Anticommuting sets for six Majorana fermions with eight couplings

The γᵢ are Hermitian, with γᵢγⱼ + γⱼγᵢ = 2δᵢⱼ, and act on 8 states, of both fermion parities. A string is a Hermitian product such as iγ₁γ₂, and squares to 1. Enclose the lowest eigenvalue E₀ of
  (a) H = −iγ₁γ₅ + 2iγ₄γ₆ − γ₁γ₂γ₃γ₅ − γ₁γ₂γ₃γ₆ + γ₁γ₂γ₄γ₅ + γ₁γ₃γ₄γ₅ − 2γ₂γ₃γ₅γ₆ + 2γ₂γ₄γ₅γ₆
  (b) H = −2iγ₁γ₅ − iγ₄γ₆ + 2γ₁γ₂γ₃γ₅ + γ₁γ₂γ₃γ₆ + 2γ₁γ₂γ₄γ₅ − 2γ₁γ₃γ₄γ₅ − 2γ₂γ₃γ₅γ₆ + 2γ₂γ₄γ₅γ₆

Bounds are rounded outwards (lower ones down, upper ones up). Percentages come from the rounded numbers as printed.

(a) Giving each term its own lowest eigenvalue, E₀ ≥ −11. These terms anticommute:
  iγ₁γ₅ with γ₁γ₂γ₃γ₆, γ₂γ₃γ₅γ₆, γ₂γ₄γ₅γ₆
  iγ₄γ₆ with γ₁γ₂γ₃γ₆, γ₁γ₂γ₄γ₅, γ₁γ₃γ₄γ₅, γ₂γ₃γ₅γ₆
  γ₁γ₂γ₃γ₅ with γ₁γ₂γ₃γ₆, γ₁γ₂γ₄γ₅, γ₁γ₃γ₄γ₅, γ₂γ₃γ₅γ₆
  γ₁γ₂γ₃γ₆ with γ₂γ₃γ₅γ₆
  γ₁γ₂γ₄γ₅ with γ₁γ₃γ₄γ₅, γ₂γ₄γ₅γ₆
  γ₂γ₃γ₅γ₆ with γ₂γ₄γ₅γ₆
A sum Σ aP of mutually anticommuting strings squares to Σ a², so it is at least −√(Σ a²). Splitting the terms into such groups,
  −iγ₁γ₅ − 2γ₂γ₃γ₅γ₆ + 2γ₂γ₄γ₅γ₆ ≥ −√(1 + 4 + 4) = −3
  −γ₁γ₂γ₃γ₅ − γ₁γ₂γ₃γ₆ ≥ −√(1 + 1) = −√2
  γ₁γ₂γ₄γ₅ + γ₁γ₃γ₄γ₅ + 2iγ₄γ₆ ≥ −√(1 + 1 + 4) = −√6
and E₀ ≥ −3 − √2 − √6 ≥ −6.8638.

Putting a = ⟨P⟩ gives Σ⟨P⟩² ≤ 1 on any such set. These inequalities can be added with weights, even where the sets overlap. The weighted sets
  2 × {γ₁γ₂γ₃γ₅, γ₁γ₂γ₄γ₅, γ₁γ₃γ₄γ₅}
  1 × {iγ₄γ₆, γ₁γ₂γ₄γ₅, γ₁γ₃γ₄γ₅}
  3 × {iγ₄γ₆, γ₁γ₂γ₃γ₆, γ₂γ₃γ₅γ₆}
  4 × {iγ₁γ₅, γ₂γ₃γ₅γ₆, γ₂γ₄γ₅γ₆}
add up to 4⟨iγ₁γ₅⟩² + 4⟨iγ₄γ₆⟩² + 2⟨γ₁γ₂γ₃γ₅⟩² + 3⟨γ₁γ₂γ₃γ₆⟩² + 3⟨γ₁γ₂γ₄γ₅⟩² + 3⟨γ₁γ₃γ₄γ₅⟩² + 7⟨γ₂γ₃γ₅γ₆⟩² + 4⟨γ₂γ₄γ₅γ₆⟩² ≤ 10. By Cauchy–Schwarz, with each squared coupling divided by its coefficient in that sum,
  ⟨H⟩² ≤ 10·(1/4 + 4/4 + 1/2 + 1/3 + 1/3 + 1/3 + 4/7 + 4/4) = 605/14,
so E₀ ≥ −11√70/14 ≥ −6.5738.

For an upper bound, start from the state with iγ₂γ₃ = iγ₄γ₆ = −1, iγ₁γ₅ = 1. With c = cos θ and s = sin θ, U = exp(iθG/2) has U†PU = cP + i·sPG if P anticommutes with G. Apply U in turn for
  G = γ₁γ₂γ₄γ₆, c₁ = 3/5, s₁ = 4/5
  G = iγ₂γ₄, c₂ = 15/17, s₂ = 8/17
  G = γ₁γ₂γ₃γ₆, c₃ = 12/13, s₃ = −5/13
Only products of the fixed strings have nonzero means in the starting state, so ⟨iγ₁γ₅⟩ = c₁c₃ = 36/65, ⟨iγ₄γ₆⟩ = −c₂c₃ = −180/221, ⟨γ₁γ₂γ₃γ₅⟩ = c₂c₃ = 180/221, ⟨γ₁γ₂γ₃γ₆⟩ = s₁s₂ = 32/85, ⟨γ₁γ₂γ₄γ₅⟩ = 0, ⟨γ₁γ₃γ₄γ₅⟩ = −s₂ = −8/17, ⟨γ₂γ₃γ₅γ₆⟩ = −c₁s₃ = 3/13, ⟨γ₂γ₄γ₅γ₆⟩ = −s₁ = −4/5. This gives ⟨H⟩ = −36/65 + 2·(−180/221) − 180/221 − 32/85 − 8/17 − 2·(3/13) + 2·(−4/5) = −502/85 ≤ −5.9058.

Hence −6.5738 ≤ E₀ ≤ −5.9058, a gap of 11% of the trial energy's depth below the spectrum's mean (at 0). Numerically (uncertified) E₀ ≈ −6.0969, so the lower bound has 71% of the slack. In the numerical ground state the sets have Σ⟨P⟩² ≈ 0.97, 0.97, 0.95, 0.91. Equality in the bound would need, among other things, ⟨γ₁γ₂γ₄γ₅⟩ ≈ −0.51, ⟨γ₂γ₃γ₅γ₆⟩ ≈ 0.43 and ⟨iγ₄γ₆⟩ ≈ −0.76, where that state has −0.04, 0.30 and −0.75.

(b) Term by term, E₀ ≥ −14. Grouping the terms,
  −2iγ₁γ₅ − 2γ₂γ₃γ₅γ₆ + 2γ₂γ₄γ₅γ₆ ≥ −√(4 + 4 + 4) = −2√3
  2γ₁γ₂γ₃γ₅ + 2γ₁γ₂γ₄γ₅ − 2γ₁γ₃γ₄γ₅ ≥ −√(4 + 4 + 4) = −2√3
  γ₁γ₂γ₃γ₆ − iγ₄γ₆ ≥ −√(1 + 1) = −√2
and E₀ ≥ −√2 − 4√3 ≥ −8.3425.

The weighted sets
  2 × {γ₁γ₂γ₃γ₅, γ₁γ₂γ₄γ₅, γ₁γ₃γ₄γ₅}
  1 × {iγ₄γ₆, γ₁γ₂γ₃γ₆, γ₂γ₃γ₅γ₆}
  2 × {iγ₁γ₅, γ₂γ₃γ₅γ₆, γ₂γ₄γ₅γ₆}
add up to 2⟨iγ₁γ₅⟩² + ⟨iγ₄γ₆⟩² + 2⟨γ₁γ₂γ₃γ₅⟩² + ⟨γ₁γ₂γ₃γ₆⟩² + 2⟨γ₁γ₂γ₄γ₅⟩² + 2⟨γ₁γ₃γ₄γ₅⟩² + 3⟨γ₂γ₃γ₅γ₆⟩² + 2⟨γ₂γ₄γ₅γ₆⟩² ≤ 5. By Cauchy–Schwarz,
  ⟨H⟩² ≤ 5·(4/2 + 1 + 4/2 + 1 + 4/2 + 4/2 + 4/3 + 4/2) = 200/3,
so E₀ ≥ −10√6/3 ≥ −8.1650.

For an upper bound, start from the state with iγ₁γ₃ = iγ₄γ₆ = 1, iγ₂γ₅ = −1. Apply U in turn for
  G = iγ₃γ₄, c₁ = 4/5, s₁ = 3/5
  G = iγ₅γ₆, c₂ = 4/5, s₂ = 3/5
  G = γ₁γ₂γ₄γ₆, c₃ = 15/17, s₃ = −8/17
Then ⟨iγ₁γ₅⟩ = −c₁s₃ = 32/85, ⟨iγ₄γ₆⟩ = c₁c₂ = 16/25, ⟨γ₁γ₂γ₃γ₅⟩ = −c₁c₂ = −16/25, ⟨γ₁γ₂γ₃γ₆⟩ = −c₁s₂c₃ = −36/85, ⟨γ₁γ₂γ₄γ₅⟩ = −s₁c₂c₃ = −36/85, ⟨γ₁γ₃γ₄γ₅⟩ = s₂ = 3/5, ⟨γ₂γ₃γ₅γ₆⟩ = s₁ = 3/5, ⟨γ₂γ₄γ₅γ₆⟩ = −c₁c₃ = −12/17. This gives ⟨H⟩ = −2·(32/85) − 16/25 + 2·(−16/25) − 36/85 + 2·(−36/85) − 2·(3/5) − 2·(3/5) + 2·(−12/17) = −3296/425 ≤ −7.7552.

Hence −8.1650 ≤ E₀ ≤ −7.7552, a gap of 5.3% of the trial energy's depth below the spectrum's mean (at 0). Numerically E₀ ≈ −7.9500, so the lower bound has 52% of the slack. In the ground state the sets have Σ⟨P⟩² ≈ 1.00, 0.86, 0.99. Equality in the bound would need, among other things, ⟨γ₁γ₂γ₄γ₅⟩ ≈ −0.61, ⟨iγ₁γ₅⟩ ≈ 0.61 and ⟨γ₁γ₂γ₃γ₆⟩ ≈ −0.61, where that state has −0.49, 0.53 and −0.47.